A one-dimensional cluster A₃B with contact forces

The real line holds three bosons A of mass 5 and one particle B of mass 2. H = Σpᵢ²/2mᵢ + Σgᵢⱼδ(xᵢ − xⱼ) over six pairs (ħ = 1), where g(AA) = −2 and g(AB) = −1. Is A₃B stable, and where is the bottom E of its spectrum?

Decimal bounds, including those on the margin of stability, are rounded outwards (lower ones down, upper ones up). Percentages come from the printed bounds.

A pair of reduced mass μ has the cusp exp(−κ|x|), with κ = −μg: κ(AA) = 2 × 5/2 = 5 and κ(AB) = 1 × 10/7 = 10/7. So A₂ is bound at −½ × 5 × 2 = −5 and AB is bound at −½ × 10/7 × 1 = −5/7.

Hall–Post: the internal kinetic energy is the sum of the pairs' relative ones with weights (mᵢ + mⱼ)/17, and each weight divides that pair's energy. That gives E ≥ −3 × 5/(10/17) − 3 × (5/7)/(7/17) = −3009/98 ≥ −30.7041.

Barta: E is at least the least Hψ/ψ of any positive ψ. The product ψ of the six cusps cancels every δ, and decays in each gap at the rate a = Σκ of the pairs spanning it. With vᵢ = −∂ᵢ ln ψ/mᵢ, the two orderings up to reflection have
ordering | a | v | Hψ/ψ = −Σ½mv² | probability
AAAB | 80/7, 90/7, 30/7 | −16/7, −2/7, 12/7, 15/7 | −640/49 − 10/49 − 360/49 − 225/49 = −1235/49 | 8/11
AABA | 80/7, 90/7, 80/7 | −16/7, −2/7, 5/7, 16/7 | −640/49 − 10/49 − 25/49 − 640/49 = −1315/49 | 3/11
The least value, in AABA, proves E ≥ −1315/49 ≥ −26.8368. The probabilities go as 1/Πa, and averaging gives E ≤ −1975/77 ≤ −25.6493.

The v need not be a gradient. Squaring ∂ᵢ + mᵢvᵢ proves E ≥ −max Σ½mv² whenever the separation speeds of two neighbours, before and after their exchange, add up to at least −2g: 4 for AA and 2 for AB. The optimum rounds to this, with v reversed and negated in mirror images.
ordering | v | Σ½mv²
AAAB | −2.3, −0.3, 1.7, 2.23 | 25.6479
AABA | −2.26, −0.26, 0.74, 2.21 | 25.69585
In AAAB, for instance, AA has 2 × 2 = 4 and AB has 0.53 + 1.47 = 2 with AABA. Hence E ≥ −25.69585.

For an upper bound, let the rate in a gap depend freely on the two groups that it separates: a = 11.4 for A–A₂B, 4.4 for B–A₃ and 12.9 for A₂–AB.
ordering | probability | v | Σ½mv² | contacts Σga
AAAB | 0.7215 | −2.28, −0.3, 1.7, 2.2 | 25.29 | −22.8 − 25.8 − 4.4 = −53
AABA | 0.2785 | −2.28, −0.3, 0.75, 2.28 | 26.78 | −22.8 − 12.9 − 11.4 = −47.1
The unrounded entries give E ≤ −25.6550, and sums of 3, 8 and 24 such functions, with identical particles told apart and then symmetrized, give −25.6563, −25.6570 and −25.6576 (0.49 s).

Against E ≤ −25.6576, relative gaps are 20% for Hall–Post, 4.6% for Barta and 0.016% for the unrounded v, whose bound is −25.6617 (5 ms). Uncertified, the optimum's multipliers (and the trial state) give probability 0.712 (0.717) to AAAB and 0.288 (0.283) to AABA, while ⟨δ⟩ is 6.89 (6.89) for AA and 3.33 (3.33) for AB.

The same bound on the fragments gives thresholds of −20 for B + A₃, at least −7.6019 for A + A₂B and −40/7 for A₂ + AB. So A₃B is stable, by at least 5.6576 and at most 5.6617, against B + A₃.